Ten spin-polarized electrons on Haldane's sphere at 2l = 27 with V₁, V₃ and V₅ repulsion

N = 10 spin-polarized electrons share the 28 orbitals of one Landau level on a sphere, a finite shell with l = 27/2. That is the value 2l = (5/2) N + 2 of the conjugate Read–Rezayi ν = 2/5 state. With n_m the number of pairs of angular momentum 2l − m (m odd), and Haldane's pseudopotentials V_m as coefficients,
H = n₁ + 0.5 n₃ + 0.25 n₅.
Bound the ground-state energy E.

Bounds are rounded outwards (lower ones down, upper ones up), and the certificate's constant down. Gaps come from the printed numbers.

The 14 numbers n_m ≥ 0 sum to 45. Spread evenly over the pair states they give 10.57, the mean energy of all 1.3×10⁷ states. The occupations 1100000000011111100000000011 of the L_z orbitals give E ≤ 7.45. An unrestricted determinant (0.2 s) gives E ≤ 7.25. The best vector in 246,448 occupation states (30 s) gives E ≤ 6.58. Gaps to the best upper bound are given as shares of the 3.99 gained below that mean.

Minimizing ⟨H⟩ over mean n_m, under conditions that every state obeys, bounds E from below. The rank-k density multipole has the square G_k = 10 + 2 Σ R_k(m) n_m ≥ 0, where the 6j symbol in R_k(m) = 28(−1)^m{27/2 27/2 27−m; 27/2 27/2 k} makes it a polynomial in x = (27 − m)(28 − m)/391.5 − 1: R₁ = x, R₂ = (783 x² + 2 x − 261)/520.
The G_k with k ≤ 1 leave the bound at the trivial 0.
With G₁ and G₂ alone, the minimum 2.68 has n₃ = 5.365, n₇ ≈ 29.62 and n₂₇ ≈ 10.01, where R₂ ≈ −0.073, −0.494, 1.000 and G₁ = G₂ = 0. Dually, with rounded multipliers, every V_m ≥ 0.1848 + 0.6561 R₁ + 0.4712 R₂, and Σ R_k n_m ≥ −5, so E ≥ 45·0.1848 − 5·1.1273 ≥ 2.67.
With G₁, …, G₃ alone, the minimum 4.48 has n₁ ≈ 4.48, n₇ ≈ 27.71, n₁₉ ≈ 11.34 and n₂₁ ≈ 1.47, where R₃ ≈ 0.072, −0.116, −0.130, −0.436 and G₁ = G₂ = G₃ = 0. Dually, again with rounded multipliers, every V_m ≥ 0.2514 + 0.6130 R₁ + 0.5525 R₂ + 0.2018 R₃, so E ≥ 45·0.2514 − 5·1.3673 ≥ 4.47.
With G₁, …, G₆ alone, the minimum 4.64 has n₁ ≈ 4.65, n₇ ≈ 26.69, n₁₅ ≈ 3.84, n₁₇ ≈ 5.35 and n₂₇ ≈ 4.47, where R₆ ≈ −0.465, −0.267, 0.190, −0.172, 1.000 and G₁ = G₂ = G₃ = G₆ = 0.
With G₁, …, G₈ alone, the minimum 4.91 has n₁ ≈ 2.43, n₃ ≈ 4.95, n₇ ≈ 22.44, n₁₅ ≈ 8.53, n₂₁ ≈ 4.18 and n₂₃ ≈ 2.47, where R₇ ≈ −0.416, 0.340, −0.205, −0.333, 0.406, 0.028 and G₁ = G₂ = G₃ = G₆ = G₇ = 0.
Each row gives the bound, and the multipole that its minimum violates most, both from unrounded n_m.
conditions | E ≥ | gap | worst multipole | time
G_k, k ≤ 1 | 0.00 | 165% | G₂ = −33 | <1 ms
G_k, k ≤ 2 | 2.68 | 98% | G₁₁ = −29 | <1 ms
G_k, k ≤ 3 | 4.48 | 53% | G₆ = −19 | 1 ms
G_k, k ≤ 4 | 4.48 | 53% | G₆ = −19 | 1 ms
G_k, k ≤ 5 | 4.48 | 53% | G₆ = −19 | 2 ms
G_k, k ≤ 6 | 4.64 | 49% | G₇ = −18 | 2 ms
G_k, k ≤ 8 | 4.91 | 42% | G₁₀ = −4.4 | 2 ms
G_k, k ≤ 10 | 4.91 | 42% | G₁₁ = −5.6 | 3 ms
G_k, k ≤ 12 | 4.95 | 41% | G₁₇ = −4.1 | 5 ms
G_k, k ≤ 16 | 4.95 | 41% | G₁₇ = −4.1 | 10 ms
G_k, k ≤ 20 | 5.02 | 39% | all ≥ 0 | 20 ms

A rounded certificate for the full linear program subtracts
0.314 G₁ + 0.26 G₂ + 0.097 G₃ + 0.015 G₆ + 0.014 G₇ + 0.012 G₁₀ + 0.016 G₁₁ + 0.01 G₁₆ + 0.03 G₁₇ + 0.012 G₁₈
from H, leaving the constant −7.8000 and pair energies ≥ 0.2843. So E ≥ 45·0.2843 − 7.8000 ≥ 4.99. The best trial state's excess of 1.59 over that sits, by unrounded values, in n₅ (18%), G₃ (13%), G₇ (13%), G₁₇ (12%), G₆ (12%) and G₂ (7%), with the other 25% in smaller terms. The unrounded certificate, which isn't printed, proves the stronger 5.02.

For cubic O, O†O + OO† has no three-body part, so it constrains the n_m too. Its positivity for O = a†a†a† (T1: 36 blocks up to 5×5, 80 ms) gives 5.03 (gap 39%). Adding O = a†a†a (T2: 40 blocks up to 14×14, 0.3 s) gives 6.20 (gap 9.5%). In all, 6.20 ≤ E ≤ 6.58, with the lower bound from the run with T2, whose own certificate isn't printed.

The mean n_m for m ≤ 19 at each optimum, and the structure factor from all the unrounded n_m (uncertified):
m | x | spread evenly | linear program | + T1, T2 | best trial
1 | 0.79 | 6.31 | 2.70 | 2.57 | 0.57
3 | 0.53 | 5.83 | 4.65 | 5.61 | 9.13
5 | 0.29 | 5.36 | 0 | 3.33 | 5.77
7 | 0.07 | 4.88 | 20.59 | 11.03 | 5.53
9 | −0.13 | 4.40 | 2.82 | 5.70 | 5.17
11 | −0.31 | 3.93 | 0.29 | 3.58 | 4.06
13 | −0.46 | 3.45 | 0 | 1.76 | 3.10
15 | −0.60 | 2.98 | 5.47 | 2.44 | 2.77
17 | −0.72 | 2.50 | 2.04 | 2.50 | 2.70
19 | −0.82 | 2.02 | 1.12 | 1.74 | 2.49
G_k/10 for k = 1, …, 12, linear program: 0, 0, 0, 2.08, 1.32, 0, 0, 2.07, 1.78, 0, 0, 0.33.
+ T1, T2: 0.003, 0.07, 0.25, 1.68, 0.85, 0.57, 0.78, 1.43, 0.97, 0.59, 0.42, 0.55.
Best trial: 0.00, 0.05, 0.21, 0.81, 1.21, 1.22, 1.45, 1.14, 0.84, 0.64, 0.54, 0.51.

With the same H and other fluxes:
2l | E ≥ | E ≤
25 | 7.18 | 7.62
26 | 6.67 | 7.14
27 | 6.20 | 6.58
28 | 5.77 | 6.22
The cusp E(26) + E(28) − 2E(27) lies between −0.72 and 0.96, which leaves its sign open.